Weighted cluster bounds for the Hubbard model on the triangular lattice at n = 1

Spin-½ electrons move on an infinite two-dimensional lattice. The bond vectors, in the lattice basis, are (1,0), (0,1), (1,1). Each site has six bonds.

  H = −Σ_bonds t T_ij + Σ_sites U d_i,

with T_ij = Σ_σ (c†_iσ c_jσ + h.c.), n_i = n_i↑ + n_i↓ and d_i = n_i↑ n_i↓. Here t = 1 and U = 10. There is n = 1 electron per site, and e is the ground-state energy per site. How well do clusters of 2 to 8 sites, and stars, bound e from below?

Bounds are rounded outwards (lower ones down, upper ones up), and levels are rounded down unless marked “about”. Unless stated otherwise, gaps and percentages come from the printed numbers.

Single bonds. Sharing each site's terms equally among its bonds writes H as a sum of two-site operators h.
  3 per cell: h = −T_12 + (5/3)(d_1 + d_2). Its covalent and even ionic singlets form [[0, −2], [−2, 5/3]]. With N = 0 to 4 electrons the lowest levels are 0, −1, −4/3, 2/3 and 10/3.
A bond holds N = 2 on average, and that level lies on the levels' lower convex hull, so e ≥ 3 × [−1.3334] = −4.0002.

Stars. Give each site its own terms, with μ = 5, and half of each of its bonds. Its neighbours then enter through a single orbital 2, with hopping ½√(Σt²).
  Σt² = 6 × 1², so h = −√1.5 T_12 + 10 d_1 − 5 n_1, with lowest levels 0, −2.5 − 0.5√31 ≥ −5.2839, −6, −2.5 − 0.5√31 ≥ −5.2839 and 0 for N = 0 to 4.
So e ≥ −6.0000 + 5 = −1.0000.

Upper bounds come from trial states. Uncorrelated sites, filled at random so as to minimize just the on-site terms, have energy 0. A Hartree–Fock state in a tripled cell (local spins up to 0.46, hardly any net spin) gives e ≤ −0.4231. Separate strips holding 5/6 of the bonds, in matrix-product states of bond dimension 120, give e ≤ −0.4109. A gap is the distance from a lower bound to −0.4231, relative to the energy 0.4231 gained over the uncorrelated sites.

Anderson's clusters. Averaging a ground state over the lattice's symmetries keeps its energy and gives equivalent terms equal means. So if a cluster operator h has the same total coefficient, for each type of term, as one cell of H − μ Σ n_i, then e − μ = ⟨h⟩, which is at least the lowest level λ of h over all sectors of particle number and Sᶻ. Each bound has its own best μ, and a cluster's means refer to a mixture of the lowest states of h with the right density. The table gives the lower bound on e when each total is shared equally, and when the shares are optimized. Sites are named by position, so 10 is the site at (1,0).
row | sites | shape | bonds | largest sector | equal weights | optimized | gap | seconds
(a) | 00 01 11 | triangle | 3 | 9 | −1.4455 | −1.4455 | 242% | <0.1
(b) | 00 01 10 11 | two triangles | 5 | 36 | −1.2586 | −1.1203 | 165% | 0.1
(c) | 00 01 02 11 12 | three triangles | 7 | 100 | −1.1275 | −0.9765 | 131% | 0.2
(d) | 00 01 02 11 12 22 | four triangles | 9 | 400 | −1.1840 | −0.9305 | 120% | 0.3
(e) | 00 01 10 11 12 21 | four triangles | 9 | 400 | −1.1081 | −0.9208 | 118% | 0.6
(f) | 00 01 10 11 12 21 22 | six triangles | 12 | 1225 | −0.9169 | −0.7870 | 86% | 1
(g) | 00 01 02 10 11 12 21 22 | seven triangles | 14 | 4900 | −0.9201 | −0.7526 | 78% | 11
With equal weights (d) and (g) each lose to some smaller cluster. Optimized, (f) with 7 sites beats every equal-weight row.

Number the sites as listed, from 1. Row (b) has bonds 12 13 14 24 34. Its optimized weights, at μ = 5.35, round to
  h = −2.14(T_12 + T_13 + T_24 + T_34)/4 − 0.86 T_14 + 8.73(d_1 + d_4)/2 + 1.27(d_2 + d_3)/2 − 4.83(n_1 + n_4)/2 − 0.52(n_2 + n_3)/2.
With 0, 1, 2, … electrons the lowest levels are about 0.00, −3.62, −6.25, −6.467, −6.471, −6.19, −5.38, −3.51, −0.70. The proved minimum gives e ≥ −6.4708 + 5.35 = −1.1208. A separate certificate, not shown, has less rounded coefficients, and its own minimum over all particle numbers gives −1.1203.

Row (d) has bonds 12 14 23 24 25 35 45 46 56. Its optimized weights, at μ = 5.19, round to
  h = −1.28(T_12 + T_14 + T_23 + T_35 + T_46 + T_56)/6 − 1.72(T_24 + T_25 + T_45)/3 + 1.58(d_1 + d_3 + d_6)/3 + 8.42(d_2 + d_4 + d_5)/3 − 0.55(n_1 + n_3 + n_6)/3 − 4.64(n_2 + n_4 + n_5)/3.
The levels are about 0.00, −2.76, −4.99, −5.55, −5.86, −6.07, −6.120, −5.91, −5.53, −5.00, −4.11, −2.24, −0.38. The proved minimum gives e ≥ −6.1205 + 5.19 = −0.9305.

Row (e) has bonds 12 13 14 24 25 34 36 45 46. Its optimized weights, at μ = 5.1, round to
  h = −0.52(T_12 + T_13)/2 − 0.59 T_14 − 0.93(T_24 + T_34)/2 − 0.29(T_25 + T_36)/2 − 0.67(T_45 + T_46)/2 + 1.71 d_1 + 2.63(d_2 + d_3)/2 + 4.56 d_4 + 1.1(d_5 + d_6)/2 − 0.88 n_1 − 1.37(n_2 + n_3)/2 − 2.45 n_4 − 0.4(n_5 + n_6)/2.
The levels are about 0.00, −2.98, −4.71, −5.34, −5.72, −6.005, −6.021, −5.82, −5.44, −4.74, −3.87, −2.75, −0.20. The proved minimum gives e ≥ −6.0209 + 5.1 = −0.9209. A separate certificate with less rounded coefficients gives −0.9208.

Row (f) has bonds 12 13 14 24 25 34 36 45 46 47 57 67. In its certificate, at μ = 5.69, h is the sum over rows of the coefficient times the average of the operators.
operators | equal share | mean at equal shares (uncertified) | optimized coefficient, rounded
T_ij, total −3:
  T_12, T_13, T_25, T_36, T_57, T_67 | 1/2 | 0.82 | −0.85
  T_14, T_24, T_34, T_45, T_46, T_47 | 1/2 | 0.28 | −2.15
d_i, total 10:
  d_1, d_2, d_3, d_5, d_6, d_7 | 6/7 | 0.07 | 5.2
  d_4 | 1/7 | 0.11 | 4.8
n_i, total −5.69:
  n_1, n_2, n_3, n_5, n_6, n_7 | 6/7 | 0.98 | −3.06
  n_4 | 1/7 | 1.09 | −2.63
The levels are about 0.00, −2.98, −4.35, −4.96, −5.56, −6.01, −6.41, −6.477, −6.39, −6.09, −5.70, −5.15, −4.54, −3.87, −1.38. The proved minimum gives e ≥ −6.4770 + 5.69 = −0.7870. Equal weights let ⟨T_12⟩ exceed ⟨T_14⟩ by 0.54, and the optimum brings both to about 0.56.

Reweighting (f) gains 0.1299, or 26% of its gap at equal weights. By the unrounded bounds of separate runs, reweighting only T_ij gives 35% of that gain, only n_i gives 14% and only d_i gives 6%. Reweighting all but T_ij gives 14%, all but n_i gives 35% and all but d_i gives 39%.

The gap 0.3639 of (f) splits among the terms of H by the difference of their uncertified means:
term | coefficient per site | mean in the bound | in the best trial state | part of the gap
T_ij | −3 | 0.55932 | 0.26616 | 0.8795
d_i | 10 | 0.08910 | 0.03754 | −0.5156

Result: −0.7526 ≤ e ≤ −0.4231, a gap of 78%. The lower bound comes from row (g), by a separate certificate that is not shown.